Testing the largest local energy for a linear-plus-quadratic potential in three dimensions

(a) A particle in three dimensions has H = −∇² + V with V = r² − 9r (ħ²/2m = 1). E₀ is its lowest energy with angular momentum ℓ = 1. Writing ψ = rYf(r), with Y a spherical harmonic, makes f a radial function in 5 dimensions, with ∇²f = f″ + 4f′/r and weight r⁴. Let φ > 0 stand for f and have −φ′/φ = W, where W = −4r. Prove or refute the claim E₀ ≤ sup Hφ/φ.
(b) As in (a), with V = 2r² − 9r and W = −2r.
(c) As in (a), with V = 9r² − 9r and W = 3r.

Bounds are rounded outwards (lower ones down, upper ones up). Gaps and percentages come from the rounded numbers as printed.

(a) The local energy is U = Hφ/φ = V + div W − W², where div W = W′ + 4W/r. Here
  div W = −20 and W² = 16r²
  U = −15r² − 9r − 20
  −20 − U = 15r² + 9r ≥ 0
so sup U ≤ −20. That would bound E₀ if φ were a trial state, but it is not normalizable.

The other half of Barta's inequality, E₀ ≥ inf U, holds for any other W too, and needs no decay. With W = ar, U = (1 − a²)r² − 9r + 5a, and inf U is largest near a = 0.120. For W = r/8,
  div W = 5/8 and W² = r²/64
  U = 63r²/64 − 9r + 5/8
  U + 1117/56 = 63r²/64 − 9r + 144/7 = (63/64)(r − 32/7)² ≥ 0
so E₀ ≥ −1117/56 > −19.947. That exceeds −20, so the claim is false.

Upper bound. Take f = χ = r²⁰ e^(−5r), so that f′/χ = 20/r − 5. Averaging over the normalized χ², ⟨rⁿ⁺¹⟩/⟨rⁿ⟩ = (n + 45)/10, so ⟨1/r²⟩ = 25/473, ⟨1/r⟩ = 5/22, ⟨r⟩ = 9/2 and ⟨r²⟩ = 207/10. Then
  kinetic = ⟨25 − 200/r + 400/r²⟩ = 25 − 500/11 + 10000/473 = 325/473
  potential = ⟨r² − 9r⟩ = 207/10 − 81/2 = −99/5
and E₀ ≤ 325/473 − 99/5 = −45202/2365 < −19.112.

So −19.947 ≤ E₀ ≤ −19.112, a gap of 75% of the height above the bottom of the well (1.11). Numerically (uncertified) E₀ ≈ −19.1435. On the same scale the lower bound misses it by 72%, and the upper by 2.8%.

(b) Here
  div W = −10 and W² = 4r²
  U = −2r² − 9r − 10
  −10 − U = 2r² + 9r ≥ 0
so sup U ≤ −10. That would bound E₀ if φ were a trial state, but it is not normalizable.

With W = ar, U = (2 − a²)r² − 9r + 5a, and inf U is largest near a = 0.413. For W = r/2,
  div W = 5/2 and W² = r²/4
  U = 7r²/4 − 9r + 5/2
  U + 73/8 = 7r²/4 − 9r + 93/8 = (7/4)(r − 18/7)² + 3/56 ≥ 0
so E₀ ≥ −73/8 > −9.13. That exceeds −10, so the claim is false.

Upper bound. Take f = (1 − r/6)χ with χ = r⁵ e^(−17r/6), so that f′/χ = 17r/36 − 23/6 + 5/r. Averaging over the normalized χ², ⟨rⁿ⁺¹⟩/⟨rⁿ⟩ = 3(n + 15)/17, so ⟨1/r²⟩ = 289/1638, ⟨1/r⟩ = 17/42, ⟨r⟩ = 45/17, ⟨r²⟩ = 2160/289, ⟨r³⟩ = 6480/289 and ⟨r⁴⟩ = 349920/4913. Then
  norm = ⟨r²/36 − r/3 + 1⟩ = 60/289 − 15/17 + 1 = 94/289
  kinetic = ⟨289r²/1296 − 391r/108 + 233/12 − 115/(3r) + 25/r²⟩ = 5/3 − 115/12 + 233/12 − 1955/126 + 7225/1638 = 647/1638
  potential = ⟨r⁴/18 − 11r³/12 + 5r² − 9r⟩ = 19440/4913 − 5940/289 + 10800/289 − 405/17 = −14985/4913
and E₀ ≤ (647/1638 − 14985/4913)/(94/289) < −8.16.

So −9.13 ≤ E₀ ≤ −8.16, a gap of 51% of the height above the bottom of the well (1.90). Numerically (uncertified) E₀ ≈ −8.229. On the same scale the lower bound misses it by 47%, and the upper by 3.6%.

(c) Here
  div W = 15 and W² = 9r²
  U = 15 − 9r
  15 − U = 9r ≥ 0
so sup U ≤ 15. As φ = e^(−3r²/2) decays, its energy is an average of U, and the claim is true.

With W = ar, U = (9 − a²)r² − 9r + 5a, and inf U is largest near a = 2.19. For W = 9r/4,
  div W = 45/4 and W² = 81r²/16
  U = 63r²/16 − 9r + 45/4
  U − 171/28 = 63r²/16 − 9r + 36/7 = (63/16)(r − 8/7)² ≥ 0
so E₀ ≥ 171/28 > 6.10.

Upper bound. The state f = e^(−a²r²/2) has ⟨rⁿ⁺²⟩/⟨rⁿ⟩ = (n + 5)/(2a²) and ⟨r⟩ = 8/(3√π·a), and kinetic energy 5a²/2. So ⟨H⟩ = 5a²/2 + 45/(2a²) − 24/(√π·a), which has a minimum near a = 1.49, and a = 3/2 gives E₀ ≤ 45/8 + 10 − 16/√π = 125/8 − 16/√π < 6.60.

So 6.10 ≤ E₀ ≤ 6.60, a gap of 5.7% of the height above the bottom of the well (8.83). Numerically (uncertified) E₀ ≈ 6.580. On the same scale the lower bound misses it by 5.4%, and the upper bounds 15.00 and 6.60 by 95% and 0.23%.